Ising model on the spinel cation lattice, with J₁, J₂, J₄, W and h

The infinite spinel cation lattice has sites (1,1,−3), (3,−1,−1) of type A and (0,0,0), (2,2,0), (2,0,2), (0,2,2) of type B, repeated with periods (4,4,0), (4,0,4) and (0,4,4), with metric R² = x² + y² + z². Each site has a spin σ = ±1, and H = Σ J σᵢσⱼ + Σ W σᵢσⱼσₖ − Σ h σᵢ, counting each pair once, with couplings labelled by symmetry class. W acts on every image of the triangle (0,0,0), (−3,1,1), (0,2,2) (2 per site).

class | R² | example | pairs per site
1 | 8 | (0,0,0) to (2,2,0), B–B | 2
2 | 11 | (−3,1,1) to (0,0,0), A–B | 4
4 | 24 | (0,0,0) to (4,−2,2), B–B | 4

Bound the ground-state energy per site, E₀, for (J₁, J₂, J₄, W, h) = (12, 3, −9, −2, 12), (12, −3, −2, −5, 12) and (4, −2, 1, −1, 1).

With spatial averages M = ⟨σ⟩, C = ⟨σᵢσⱼ⟩ and T = ⟨σᵢσⱼσₖ⟩, the energy per site is E = 2J₁C₁ + 4J₂C₂ + 4J₄C₄ + 2WT − (1/3)hM_A − (2/3)hM_B. An inequality that holds in every state of a small cluster can be averaged over all the cluster's symmetry images. That makes it a linear constraint on these moments in any configuration, periodic or not. Below, a, b, c, … are the values on a cluster's sites, in order, and brackets give the classes of their pairs. Each step adds a constraint that the last optimum violates, and minimizes E again. The steps were picked from a wider search, with the final certificate known.

For (12, 3, −9, −2, 12), E = −4M_A − 8M_B + 24C₁ + 12C₂ − 36C₄ − 4T. Term by term, E ≥ −88 at the moments (M_A, M_B, C₁, C₂, C₄, T) = (1, 1, −1, −1, 1, 1).
On the pair a (0,0,0), b (−3,1,1) [types BA; in class 2], L₁ = ⟨(1−a)(1−b)⟩ = 1 − M_A − M_B + C₂ ≥ 0. It was −2 at the last optimum; now linear programming gives E ≥ −80 at (−1, 1, −1, −1, 1, 1).
On (0,0,0), (2,2,0) [types BB; in class 1], L₂ = ⟨(1−a)(1−b)⟩ = 1 − 2M_B + C₁ ≥ 0. It was −2; now E ≥ −76 at (0, 0, −1, −1, 1, 1).
On the triangle a (0,0,0), b (2,2,0), c (4,−2,2) [types BBB; ab in class 1; ac, bc in 4], ⟨(a+b−c)²⟩ = 3 + 2C₁ − 4C₄ ≥ 1, as the sum is odd, so L₃ = 1 + C₁ − 2C₄ ≥ 0. It was −2; now E ≥ −40 at (0, 0, −1, −1, 0, 1).
On (0,0,0), (−3,1,1), (0,2,2) [types BAB; ac in 1; ab, bc in 2], (a+b+c)² ≥ 1 gives L₄ = 1 + C₁ + 2C₂ ≥ 0. It was −2; now E ≥ −32 at (1, 0, −1, 0, 0, 1).
On (0,0,0), (−3,1,1), (0,2,2) [types BAB; ac in 1; ab, bc in 2; abc in T], L₅ = ⟨(1−a)(1−b)(1−c)⟩ = 1 − M_A − 2M_B + C₁ + 2C₂ − T ≥ 0. It was −2; now E ≥ −24 at (1, 0, −1, 0, 0, −1).
The certificate is E + 24 = 18L₃ + 2L₄ + 4L₅, in which no term is negative. From above, a search of periodic cells suggests σ = −1 on type A and σ = +1 on type B. Per cell 0 of 12, 24 of 24 and 0 of 24 pairs are antiparallel, and the moments are (−1, 1, 1, −1, 1, −1), so E₀ = −24.
Relative to the ordering energy (a uniformly random configuration’s energy minus this one’s), 24, the gap went 267%, 233%, 217%, 67%, 33%, 0, and dropping one constraint reopens it to 150% (L₃), 17% (L₄) or 33% (L₅).

For (12, −3, −2, −5, 12), E = −4M_A − 8M_B + 24C₁ − 12C₂ − 8C₄ − 10T. With L₁ to L₅, E ≥ −50 at (1, 0, −1, 1, 0, 1).
On the sites of L₁, L₆ = ⟨(1+a)(1−b)⟩ = 1 − M_A + M_B − C₂ ≥ 0. It was −1; now E ≥ −46 at (0, 0, −1, 1, 0, 1).
On the sites of L₅, L₇ = ⟨(1+a)(1−b)(1+c)⟩ = 1 − M_A + 2M_B + C₁ − 2C₂ − T ≥ 0. It was −3; now E ≥ −30 at (−1, 0, −1, 0, 0, 1).
On the regular tetrahedron a (0,0,0), b (2,2,0), c (2,0,2), d (0,2,2) [types BBBB; all pairs in class 1], ⟨(a+b+c+d−1)²⟩ = 5 − 8M_B + 12C₁ ≥ 1, so L₈ = 1 − 2M_B + 3C₁ ≥ 0. It was −2; now E ≥ −26 at (−1, 1/2, 0, 1, 1/2, 1).
On the tetrahedron a (3,−1,−1), b (0,0,0), c (2,2,0), d (2,0,2) [types ABBB; bc, bd, cd in 1; ab, ac, ad in 2], ⟨(b+c+d−a−1)²⟩ = 5 + 2M_A − 6M_B + 6C₁ − 6C₂ ≥ 1, so L₉ = 2 + M_A − 3M_B + 3C₁ − 3C₂ ≥ 0. It was −7/2; now E ≥ −106/5 at (−1/5, 1/5, −1/5, 1/5, 2/5, 1).
On a (0,−2,−2), b (4,2,−2), c (3,−1,−1), d (0,0,0), e (2,2,0), f (4,−2,2), g (2,0,2) [types BBABBBB], add these lines, whose means follow the arrows:
  c → M_A
  a + b + f − 3(d + e + g) → −6M_B
  6(de + dg + eg) − (ad + be + fg) → 15C₁
  ac + bc + cf − 3(cd + ce + cg) → −6C₂
  −2(ae + ag + bd + bg + df + ef) → −12C₄
  −(acd + bce + cfg) → −3T
Over 2⁷ states the least sum is −11, so L₁₀ = 11 + M_A − 6M_B + 15C₁ − 6C₂ − 12C₄ − 3T ≥ 0. It was −12/5; now E ≥ −98/5 at (−1/5, 1/5, −1/5, 1/5, 1/5, 1).
On a (−2,0,−2), b (−4,2,−2), c (−1,3,−1), d (0,0,0), e (−4,4,0), f (−3,1,1), g (0,2,2), k (−2,4,2) [types BBABBABB], add:
  3(c + f) → 6M_A
  −6(a + b + d + e + g + k) → −36M_B
  5(ab + ad + be + dg + ek + gk) → 30C₁
  −3(ac + af + bc + bf + cd + ce + cg + ck + df + ef + fg + fk) → −36C₂
  4(ae + ag + bd + bk + dk + eg) → 24C₄
  −3(abf + acd + bce + cgk + dfg + efk) → −18T
Over 2⁸ states the least sum is −30, so L₁₁ = 5 + M_A − 6M_B + 5C₁ − 6C₂ + 4C₄ − 3T ≥ 0. It was −4/5; now E ≥ −134/7 at (1/7, 2/7, −1/7, 2/7, 2/7, 5/7).
The certificate is E + 134/7 = (31/14)L₅ + (7/2)L₇ + (4/7)L₈ + (2/7)L₉ + (6/7)L₁₀ + (4/7)L₁₁. Take σ = −1 only at (2,0,−6), (1,1,−3), (2,4,−2), (0,6,−2), (3,−1,−1), (−1,3,−1), (6,−2,0), (0,0,0), (−6,2,0), (1,−3,1), (−3,1,1), (0,−6,2), (4,−2,2), (−1,−1,3), (−2,2,4), (−2,0,6), with periods (8,−4,4), (4,8,−4), (−4,4,8) (42-site cell). Per cell 48 of 84, 60 of 168 and 60 of 168 pairs are antiparallel, which matches the optimum, so E₀ = −134/7.
Relative to the ordering energy, 134/7, the gap went 161%, 140%, 57%, 36%, 11%, 2.4%, 0, and dropping one constraint reopens it to 14% (L₅), 37% (L₇), 3.3% (L₈), 0.56% (L₉), 11% (L₁₀) or 2.4% (L₁₁). For general couplings the multipliers are (10W + 17h − 16J₁ − 20J₂ − 20J₄)/28 on L₅, (2W + h − 4J₂)/4 on L₇, (24J₁ + 30J₂ + 30J₄ + 6W − 8h)/21 on L₈, (38W + 17h − 16J₁ − 48J₂ − 20J₄)/21 on L₉, (2J₁ + 6J₂ − 8J₄ − 10W − 3h)/42 on L₁₀ and (2J₁ + 6J₂ + 6J₄ − 10W − 3h)/14 on L₁₁. Varying h alone, the proof holds for 198/17 ≤ h ≤ 27/2. Above 27/2 the structure is beaten by σ = +1 everywhere, with moments (1, 1, 1, 1, 1, 1).

For (4, −2, 1, −1, 1), E = −(1/3)M_A − (2/3)M_B + 8C₁ − 8C₂ + 4C₄ − 2T. With L₁ to L₁₁, E ≥ −51/5 at (−1, −4/5, −13/15, 4/15, −1, −1).
On a (0,−2,−2), b (3,−1,−1), c (0,0,0), d (2,2,0), e (2,0,2) [types BABBB; ac, cd, ce, de in 1; ab, bc, bd, be in 2; ad, ae in 4], ⟨(a−b+c+d+e)²⟩ = 5 + 8C₁ − 8C₂ + 4C₄ ≥ 1, so L₁₂ = 1 + 2C₁ − 2C₂ + C₄ ≥ 0. It was −34/15; now E ≥ −17/3 at (−1/3, −1/3, −1/3, −1/3, −1, 1).
On a (2,−2,−4), b (4,0,−4), c (2,−4,−2), d (0,−2,−2), e (6,0,−2), f (4,2,−2), g (3,−1,−1), k (4,−4,0), l (6,−2,0), m (0,0,0), o (2,2,0), p (4,−2,2), r (2,0,2) [types BBBBBBABBBBBB], add:
  −2g → −2M_A
  −(a + b + c + d + e + f + k + l + m + o + p + r) → −12M_B
  3(ab + ac + ad + be + bf + cd + ck + dm + ef + el + fo + kl + kp + lp + mo + mr + or + pr) → 54C₁
  −3(ag + bg + cg + dg + eg + fg + gk + gl + gm + go + gp + gr) → −36C₂
  ae + af + ak + am + bc + bd + bl + bo + cl + cm + cp + dk + do + dr + ek + eo + ep + fl + fm + fr + kr + lr + mp + op → 24C₄
  −(abg + cgk + dgm + egl + fgo + gpr) → −6T
Over 2¹³ states the least sum is −26, so L₁₃ = 13 − M_A − 6M_B + 27C₁ − 18C₂ + 12C₄ − 3T ≥ 0. It was −8/3; now E ≥ −115/21 at (−5/7, −3/7, −1/7, −1/7, −1, 1).
On a (2,−2,−4), b (4,0,−4), c (2,−4,−2), d (0,−2,−2), e (6,0,−2), f (4,2,−2), g (3,−1,−1), k (4,−4,0), l (6,−2,0), m (0,0,0), o (2,2,0), p (1,−3,1), r (4,−2,2), s (2,0,2) [types BBBBBBABBBBABB], add:
  2p − g → M_A
  a + b + e + f + l + o − 2(c + d + k + m + r + s) → −6M_B
  4(cd + kr + ms) + 3(be + bf + ef) + 2(ab + ac + ad + ck + dm + el + fo + kl + lr + mo + os + rs) → 45C₁
  −2(ag + cg + cp + dg + dp + gk + gl + gm + go + gr + gs + kp + mp + pr + ps) − 4(bg + eg + fg) → −42C₂
  2(bc + bd + cm + cr + dk + ds + ek + er + fm + fs + ks + mr) + ae + af + bl + bo + eo + fl → 30C₄
  −(abg + egl + fgo) − 2(cdp + cgk + dgm + grs + kpr + mps) → −15T
Over 2¹⁴ states the least sum is −31, so L₁₄ = 31 + M_A − 6M_B + 45C₁ − 42C₂ + 30C₄ − 15T ≥ 0. It was −88/7; now E ≥ −277/54 at (−1/3, 1/36, −5/18, 1/4, 1/18, 11/18).
On a cluster of 14 sites, optimized weights (not listed), checked on all 2¹⁴ states, give L₁₅ = 15 + M_A − 9M_B + 24C₁ − 21C₂ + 12C₄ − 6T ≥ 0. It was −1/2; now E ≥ −91/18 at (0, 1/12, −1/6, 1/4, −1/6, 1/2).
The certificate is E + 91/18 = (13/24)L₇ + (5/144)L₁₁ + (9/8)L₁₂ + (1/216)L₁₃ + (13/432)L₁₄ + (4/27)L₁₅. Take σ = +1 only where 5x + 3y + z ≡ 0, 5, 11, 16 mod 24 (18-site cell). Per cell 24 of 36, 28 of 72 and 32 of 72 pairs are antiparallel, and the moments are (−1/3, 0, −1/3, 2/9, 1/9, 5/9), so −91/18 ≤ E₀ ≤ −5. The gap, (5/144)·(4/9) + (13/432)·(4/3) = 1/18, comes from L₁₁ = 4/9 and L₁₄ = 4/3. The search did not close it.
Relative to the ordering energy, 5, the gap went 104%, 13%, 9.5%, 2.6%, 1.1%, and dropping one constraint widens it to 19% (L₇), 2.7% (L₁₁), 20% (L₁₂), 1.2% (L₁₃), 8.5% (L₁₄) or 2.6% (L₁₅). The simpler choice of σ = −1 only where x − y − z ≡ 4 mod 8 (6-site cell) has moments (1, 1/2, 0, 1/2, 0, 0), so the certificate's nonzero terms are L₁₄ = 8 and L₁₅ = 1, and it lies (13/432)·8 + (4/27)·1 = 7/18 above the lower bound.

The searches whose results were kept took 5 s.